A sum of squares for a Heisenberg magnet on a graph of seven sites and 13 bonds

Site i has spin sᵢ and spin vector Sᵢ (ħ = 1). Enclose the lowest eigenvalue E₀ of
  (a) H = 3S₁·S₂ + 3S₁·S₃ + 2S₂·S₄ + 2S₂·S₅ + S₂·S₆ + S₂·S₇ + 2S₃·S₄ + 2S₃·S₅ + S₃·S₆ + S₃·S₇ + S₄·S₆ + S₅·S₇ + S₆·S₇, with all spins 1/2
  (b) H = 5S₁·S₂ + 5S₁·S₃ + 5S₂·S₄ + 5S₂·S₅ + 2S₂·S₆ + 2S₂·S₇ + 5S₃·S₄ + 5S₃·S₅ + 2S₃·S₆ + 2S₃·S₇ + 2S₄·S₆ + 2S₅·S₇ + 2S₆·S₇, with all spins 1/2

Bounds are rounded outwards (lower ones down, upper ones up). Percentages come from the rounded numbers as printed.

(a) The aim is to write the energy as a constant plus squares A†A, whose means cannot be negative. Write [i j] for 4Sᵢ·Sⱼ. For spins ½, [i j]² = 3 − 2[i j] and [i j][j k] + [j k][i j] = 2[i k]. H is unchanged by the site permutations (2 3) and (4 5)(6 7). Average the ground state over the group that these generate, and write ≃ between operators that then have equal means. Let K = 4H ≃ 6[1 2] + 8[2 4] + 4[2 6] + 2[4 6] + [6 7], and take
  A₁ = [3 5] + 5[4 5] + 7[5 6] + 4[5 7]
    A₁² = 273 − 2[3 5] + 10[3 4] + 14[3 6] + 8[3 7] − 50[4 5] + 70[4 6] + 40[4 7] − 98[5 6] + 56[6 7] − 32[5 7] ≃ 273 + 8[2 4] + 22[2 6] − 50[4 5] + 38[4 6] − 58[4 7] + 56[6 7]
  A₂ = 4 + [1 2] + [1 3]
    A₂² = 22 + 6[1 2] + 6[1 3] + 2[2 3] ≃ 22 + 12[1 2] + 2[2 3]
  A₃ = 12 + 3[1 3] + 3[3 4] + 2[3 5] + [3 6] + [3 7]
    A₃² = 216 + 54[1 3] + 54[3 4] + 40[3 5] + 22[3 6] + 22[3 7] + 18[1 4] + 12[1 5] + 6[1 6] + 6[1 7] + 12[4 5] + 6[4 6] + 6[4 7] + 4[5 6] + 4[5 7] + 2[6 7] ≃ 216 + 54[1 2] + 94[2 4] + 44[2 6] + 30[1 4] + 12[1 6] + 12[4 5] + 10[4 6] + 10[4 7] + 2[6 7]
  A₄ = 5 − 4[1 5] − 2[1 7] + [5 7]
    A₄² = 88 − 76[1 5] − 36[1 7] + 24[5 7] ≃ 88 − 76[1 4] − 36[1 6] + 24[4 6]
Let W = A₁² + 9A₂² + 6A₃² + 2A₄², and compare it with the energy term by term:
operator | coefficient in W | in 72K
[1 2] | 9·12 + 6·54 = 432 | 432
[2 4] | 8 + 6·94 = 572 | 576
[2 6] | 22 + 6·44 = 286 | 288
[4 6] | 38 + 6·10 + 2·24 = 146 | 144
[6 7] | 56 + 6·2 = 68 | 72
[4 5] | −50 + 6·12 = 22 | 0
[4 7] | −58 + 6·10 = 2 | 0
[2 3] | 9·2 = 18 | 0
[1 4] | 6·30 + 2·(−76) = 28 | 0
[1 6] | 6·12 + 2·(−36) = 0 | 0
1 | 273 + 9·22 + 6·216 + 2·88 = 1943 | 0
So 72K ≃ W − 1943 + 4[2 4] + 2[2 6] − 2[4 6] + 4[6 7] − 22[4 5] − 2[4 7] − 18[2 3] − 28[1 4]. As ⟨W⟩ ≥ 0 and each bracket is −3 or 1, 4E₀ ≥ (−1943 − 12 − 6 − 2 − 12 − 22 − 2 − 18 − 28)/72 = −2045/72 ≥ −28.4028.

For an upper bound, take 4a + 4b − 3c, where a = (1,2)(3,4)(6,7), b = (1,3)(2,5)(6,7), c = (2,4)(3,5)(6,7) are products of singlets (↑↓ − ↓↑)/√2, with the free spin up. Between two of them, Sᵢ·Sⱼ is −3/4 or 3/4 times the overlap if their bonds link i to j in an odd or even number of steps, and otherwise 0. So
  ⟨a|H|a⟩ = (3/4)(−3 − 2 − 1) = −9/2
  ⟨a|b⟩ = 1/4, ⟨a|H|b⟩ = (3/16)(−3 − 3 − 2 − 2 − 2 − 2 − 1) = −45/16
  ⟨a|c⟩ = −1/4, ⟨a|H|c⟩ = (−3/16)(−3 − 3 − 2 − 2 − 2 − 2 − 1) = 45/16
  ⟨b|H|b⟩ = (3/4)(−3 − 2 − 1) = −9/2
  ⟨b|c⟩ = −1/4, ⟨b|H|c⟩ = (−3/16)(−3 − 3 − 2 − 2 − 2 − 2 − 1) = 45/16
  ⟨c|H|c⟩ = (3/4)(−2 − 2 − 1) = −15/4
and ⟨H⟩ = [16·(−9/2) + 32·(−45/16) − 24·(45/16) + 16·(−9/2) − 24·(45/16) + 9·(−15/4)]/[16 + 32·(1/4) − 24·(−1/4) + 16 − 24·(−1/4) + 9] = −1611/244 ≤ −6.6024.

Hence −7.1007 ≤ E₀ ≤ −6.6024, a gap of 7.5% of the trial energy's depth below the spectrum's mean (at 0). Numerically (uncertified) E₀ ≈ −6.7315, so the lower bound has 74% of the slack.

(b) Average as before. Let K = 4H ≃ 10[1 2] + 20[2 4] + 8[2 6] + 4[4 6] + 2[6 7], and take
  A₁ = 3[1 4] + [1 6] − 3[4 5] − 2[5 6]
    A₁² = 69 − 18[1 4] + 18[4 6] − 22[1 5] − 12[1 4][5 6] − 2[1 6] − 6[1 6][4 5] − 18[4 5] − 8[5 6] ≃ 69 − 40[1 4] + 18[4 6] − 12[1 4][5 6] − 2[1 6] − 6[1 6][4 5] − 18[4 5] − 8[4 7]
  A₂ = 8 + 3[1 2] + 5[2 3] + 3[2 4] + 3[2 5] + [2 6] + [2 7]
    A₂² = 226 + 30[1 2] + 30[2 3] + 30[2 4] + 30[2 5] + 14[2 6] + 14[2 7] + 30[1 3] + 18[1 4] + 18[1 5] + 6[1 6] + 6[1 7] + 30[3 4] + 30[3 5] + 10[3 6] + 10[3 7] + 18[4 5] + 6[4 6] + 6[4 7] + 6[5 6] + 6[5 7] + 2[6 7] ≃ 226 + 60[1 2] + 30[2 3] + 120[2 4] + 48[2 6] + 36[1 4] + 12[1 6] + 18[4 5] + 12[4 6] + 12[4 7] + 2[6 7]
  A₃ = 6 − 2[1 4] − [1 6] − [4 5] + [4 6] − [5 6] + [6 7]
    A₃² = 63 − 34[1 4] − 18[1 6] − 16[4 5] + 16[4 6] − 16[5 6] + 10[6 7] + 6[1 5] + 4[1 4][5 6] − 4[1 4][6 7] + 2[1 6][4 5] − 2[1 7] − 2[4 5][6 7] + 2[4 7] − 2[5 7] ≃ 63 − 28[1 4] − 20[1 6] − 16[4 5] + 14[4 6] − 14[4 7] + 10[6 7] + 4[1 4][5 6] − 4[1 4][6 7] + 2[1 6][4 5] − 2[4 5][6 7]
Let W = A₁² + 5A₂² + 3A₃²:
operator | in W | in 30K
[1 2] | 5·60 = 300 | 300
[2 4] | 5·120 = 600 | 600
[2 6] | 5·48 = 240 | 240
[4 6] | 18 + 5·12 + 3·14 = 120 | 120
[6 7] | 5·2 + 3·10 = 40 | 60
[1 4] | −40 + 5·36 + 3·(−28) = 56 | 0
[1 4][5 6] | −12 + 3·4 = 0 | 0
[1 6] | −2 + 5·12 + 3·(−20) = −2 | 0
[1 6][4 5] | −6 + 3·2 = 0 | 0
[4 5] | −18 + 5·18 + 3·(−16) = 24 | 0
[4 7] | −8 + 5·12 + 3·(−14) = 10 | 0
[2 3] | 5·30 = 150 | 0
[1 4][6 7] | 3·(−4) = −12 | 0
[4 5][6 7] | 3·(−2) = −6 | 0
1 | 69 + 5·226 + 3·63 = 1388 | 0
So 30K ≃ W − 1388 + 20[6 7] − 56[1 4] + 2[1 6] − 24[4 5] − 10[4 7] − 150[2 3] + 12[1 4][6 7] + 6[4 5][6 7]. Thus 4E₀ ≥ (−1388 − 60 − 56 − 6 − 24 − 10 − 150 − 36 − 18)/30 = −874/15 ≥ −58.2667.

For an upper bound, take the state with
  S₂ + S₃ (spin 1) and S₁ + S₄ + S₅ (spin 3/2) coupled to spin 1/2 up, with scalar product −5/2 and ⟨S₁ᶻ⟩ = ⟨S₄ᶻ⟩ = ⟨S₅ᶻ⟩ = 5/18, ⟨S₂ᶻ⟩ = ⟨S₃ᶻ⟩ = −1/6
  the singlet S₆·S₇ = −3/4
In a group of sites at its largest spin p, Sᵢ acts as sᵢ/p times the group's spin, and an inner bond gives sᵢsⱼ. The moments follow from a rule: if spins p and q are coupled to total spin S with Sᶻ = S, the first has the mean z component [S(S+1) + p(p+1) − q(q+1)]/(2S + 2). A bond between separate factors of the state gives ⟨Sᵢᶻ⟩⟨Sⱼᶻ⟩. This gives ⟨H⟩ = 5·(−5/12) + 5·(−5/12) + 5·(−5/12) + 5·(−5/12) + 5·(−5/12) + 5·(−5/12) + 2·(−3/4) = −14.

Hence −14.5667 ≤ E₀ ≤ −14, a gap of 4.0% of the trial energy's depth below the spectrum's mean (at 0). Numerically E₀ ≈ −14.1430, so the lower bound has 75% of the slack.